From density inequalities to an energy bound: Ac²⁸⁺

The actinium ion Ac²⁸⁺ has 61 electrons and a fixed nucleus, with H = Σᵢ(−½∇ᵢ² − 89/rᵢ) + W (continuum, nonrelativistic, atomic units), where W sums 1/rᵢⱼ over 1830 pairs. A state with density ρ has kinetic energy T ≥ K∫ρ^(5/3) with K = 2.235 (Lieb–Thirring, with Frank, Hundertmark, Jex and Nam's constant), and ⟨W⟩ ≥ D(ρ) − C∫ρ^(4/3) with C = 1.68 (Lieb–Oxford), where D is the Hartree energy. Use them to bound Ac²⁸⁺'s lowest energy E.

Bounds are rounded outwards (lower ones down, upper ones up). Gaps and percentages come from the printed numbers.

The Hartree–Fock determinant [Kr] 4d¹⁰ 4f¹⁴ 5s ²S gives E ≤ −23390. It has T = 23391 against K∫ρ^(5/3) = 17387, and a repulsion 382 below its Hartree energy against the allowance C∫ρ^(4/3) = 834 (ρ spherically averaged). So Lieb–Thirring gives away 6004, or 26% of T, and Lieb–Oxford 452.

Without W, Lieb–Thirring gives E ≥ −1.471 × 89² × 61^(1/3) ≥ −45868, where the exact shells give −89²(2/2 + 8/8 + 18/18 + 32/32 + 1/50) ≥ −31843. To keep W, use D(ρ) ≥ ∫Vρ − D(σ), which drops D(ρ − σ) ≥ 0. Here σ is a sum of Gaussians of charges q and radii a, with the potential V = Σq erf(r/a)/r. Then E ≥ 61μ − D(σ) + ∫min[Kρ^(5/3) − Cρ^(4/3) − (89/r − V + μ)ρ], minimized over ρ at each point. With (q, a) = (0.99, 0.0061), (5.9, 0.029), (18.3, 0.091), (35.4, 0.25) and μ = −44, E ≥ −35634. That is still 3791 below the bare shells.

Instead, apply Lieb–Thirring only to a share ε of T, just to tame the concave term, and keep the rest exact. As f(ρ) = εKρ^(5/3) − Cρ^(4/3) ≥ −C²ρ/(4εK), that costs about εT + 61C²/(4εK) = 23391ε + 19.3/ε, which suggests ε ≈ 0.029. The full bound is best at ε = 0.028, which leaves 61 electrons in h = −0.486∇² − 89/r + V − C²/(0.112K), a shift of about 11.3. Then (q, a) = (1.2, 0.0097), (5.6, 0.039), (16.1, 0.11), (38, 0.31) gives D(σ) ≤ 7469.32 (the unrounded sum of self-energies near 59.2, 321, 940, 1858 and cross terms near 189, 197, 166, 872, 769, 2099) and, per electron, the lower bounds 1s² −3552.52, 2s² −637.78, 2p⁶ −616.50, 3s² −184.59, 3p⁶ −174.48, 3d¹⁰ −155.77, 4s² −71.74, 4p⁶ −67.22, 4d¹⁰ −58.86, 4f¹⁴ −47.39, 5s −41.35, so E ≥ −16893.57 − 7469.32 ≥ −24363.

A better line under f is a tangent to its convex envelope g, taken at the local value of σ: f(ρ) ≥ g(σ) + g′(σ)(ρ − σ). For ε = 0.04, g = f above ρ = (C/(2εK))³ = 830, where the determinant has about 16 electrons. Now h = −0.48∇² − 89/r + V + g′(σ), with (q, a) = (0.19, 0.0051), (1.2, 0.012), (5.5, 0.04), (15.5, 0.11), (38.1, 0.3). The tables give its terms at a few radii (adding V's parts as rounded), and then its filled levels beside the unscreened ones.

r | σ | V | g′(σ)
0.01 | 84600 | 19 + 91 + 152 + 159 + 143 = 564 | 189
0.03 | 11200 | 6 + 40 + 130 + 155 + 143 = 474 | 24.5
0.1 | 1170 | 2 + 12 + 55 + 124 + 138 = 331 | −7.06
0.3 | 94.5 | 0.6 + 4.0 + 18.3 + 51.7 + 107.0 = 181.6 | −7.89
1 | 0.00379 | 0.2 + 1.2 + 5.5 + 15.5 + 38.1 = 60.5 | −7.89

subshell | electrons | −89²/(1.92n²) | determinant's orbital energy | level ≥
1s | 2 | −4126 | −3498 | −3443.49
2s | 2 | −1031 | −631 | −625.70
2p | 6 | −1031 | −610 | −606.90
3s | 2 | −458 | −179 | −180.38
3p | 6 | −458 | −169 | −171.22
3d | 10 | −458 | −150 | −154.30
4s | 2 | −258 | −64.8 | −68.71
4p | 6 | −258 | −60.0 | −64.43
4d | 10 | −258 | −51.4 | −56.40
4f | 14 | −258 | −39.5 | −44.94
5s | 1 | −165 | −31.0 | −38.58

With D(σ) ≤ 7488.84 (the unrounded sum of self-energies near 2.82, 47.9, 302, 871, 1930 and cross terms near 19.7, 29.2, 30.2, 27.2, 178, 190, 172, 822, 781, 2085) and ∫[σg′(σ) − g(σ)] ≤ 241.18, E ≥ −16466.60 − 7488.84 − 241.18 ≥ −24197. Other shares, with σ refitted, give:

ε | constant shift: E ≥ | tangent: E ≥ | gain
0.01 | −25171 | −25166 | 5
0.02 | −24445 | −24392 | 53
0.08 | −25254 | −24366 | 888
0.2 | −28862 | −25161 | 3701

Evaluating each step in the determinant splits the gap (uncertified):

step | constant, ε = 0.028 | tangent, ε = 0.04
Lieb–Oxford | 452 | 452
Lieb–Thirring on εT | 168 | 240
replacing f by a line | 340 | 104
D(ρ − σ) | 1 | 1
the rest (orbital relaxation, mesh and rounding) | 12 | 10

The pointwise, constant and tangent bounds miss the determinant by 52%, 4.2% and 3.5% of its energy. In the last, Lieb–Oxford causes 56% of the gap. The bound −24197 closes 90% of the bare shells' gap. Onsager's smearing, which needs no share of T, gives the best bound, E ≥ −23757. The pointwise, constant and tangent bounds took 0.5, 1 and 6 seconds, but the constant one started from the σ of Onsager's bound, which took 4.